Two electrons on a ring with a lattice of three wells

Two electrons (ħ = m = 1) move in the continuum on a ring of circumference 6, with −3 ≤ x ≤ 3, in the potential v(x) = −cos(πx). They have the softened Coulomb repulsion w(r) = 1/√(r² + 0.25) along the chord r = (6/π)|sin(πΔx/6)|. E is the lowest singlet without flux. What does a flux Φ of half a quantum do?

Bounds, including those on w and one-electron levels, are rounded outwards (lower ones down, upper ones up). Gaps come from the printed numbers.

The lowest one-electron levels are:
Φ | orbital | free wavenumber | energy to first order in v | certified at least
0 | 1 | 0 | 0 + 0 | −0.100
0 | 2, 3 | ±(1/3)π | 0.548 + 0 ± 0 | 0.379, 0.379
½ | 1, 2 | ±(1/6)π | 0.137 + 0 ± 0 | 0.025, 0.025
Dropping w gives E ≥ −2 × 0.100 = −0.200, and w ≥ w(6/π) ≥ 0.506 raises that to 0.306.

A preliminary trial state gives E ≤ 0.58. Bazley's inequality w ≥ P[P(w + c)⁻¹P]⁻¹P − c holds for any projection P and shift c > 0. If P keeps the orbital products with energy under the cutoff 0.58 + c, all others stay at or above 0.58, and a finite matrix gives the bound. For the orbitals (1,1) alone, ⟨w⟩ ≈ 0.904 would become 1/1.099 − 0.15 ≈ 0.760 at c = 0.15. The cutoff 0.73 keeps (1,1), (1,2) and (1,3), where 1/(w + 0.15) ≈ [[1.099, 0, 0], [0, 0.852, 0], [0, 0, 0.852]]. From unrounded entries and orbital energies, H becomes [[0.5608, 0, 0], [0, 1.3034, 0], [0, 0, 1.3034]], which gives 0.560.

Rayleigh–Ritz gives upper bounds, and gaps are relative to w's effect, 0.771.
c | cutoff | states | lower | upper | gap | time
0.15 | 0.73 | 3 | 0.56 | 0.71 | 19% | 30 ms
3 | 3.58 | 12 | 0.5705 | 0.5724 | 0.25% | 30 ms
10 | 10.58 | 34 | 0.571050 | 0.571099 | 0.0064% | 30 ms
30 | 30.58 | 94 | 0.5710709 | 0.5710730 | 0.00027% | 40 ms
At the fixed cutoff 10.58, c = 0.5 gives 0.570786, c = 5 gives 0.571012, c = 10 gives 0.571050 and c = 11 gives only the omitted states' 10.58 − 11 = −0.42. Altogether 0.5710709 ≤ E ≤ 0.5710730.

The same method encloses the other states.
state | bound without w | main orbitals and weight | lower | upper | minus E
lowest triplet at Φ = 0 | 0.279 | degenerate | 0.8873766 | 0.8873782 | [0.3163036, 0.3163073]
lowest singlet at Φ = ½ | 0.050 | degenerate | 0.8111661 | 0.8111679 | [0.2400931, 0.2400970]
lowest triplet at Φ = ½ | 0.050 | degenerate | 0.6574560 | 0.6574577 | [0.0863830, 0.0863868]
The flux raises the ground state by between 0.0863830 and 0.0863868. The ground state is a singlet at Φ = 0 and a triplet at Φ = ½.

Other repulsions give:
w | ground state at Φ = 0 | at Φ = ½ | shift
0.1/√(r² + 0.25) | singlet [−0.11051, −0.11050] | triplet [0.11297, 0.11298] | [0.22347, 0.22349]
0.25/√(r² + 0.25) | singlet [0.01618, 0.01619] | triplet [0.20464, 0.20465] | [0.18845, 0.18847]
0.5/√(r² + 0.25) | singlet [0.21335, 0.21336] | triplet [0.35655, 0.35656] | [0.14319, 0.14321]
1.5/√(r² + 0.25) | singlet [0.89987, 0.89988] | triplet [0.95497, 0.95498] | [0.05509, 0.05511]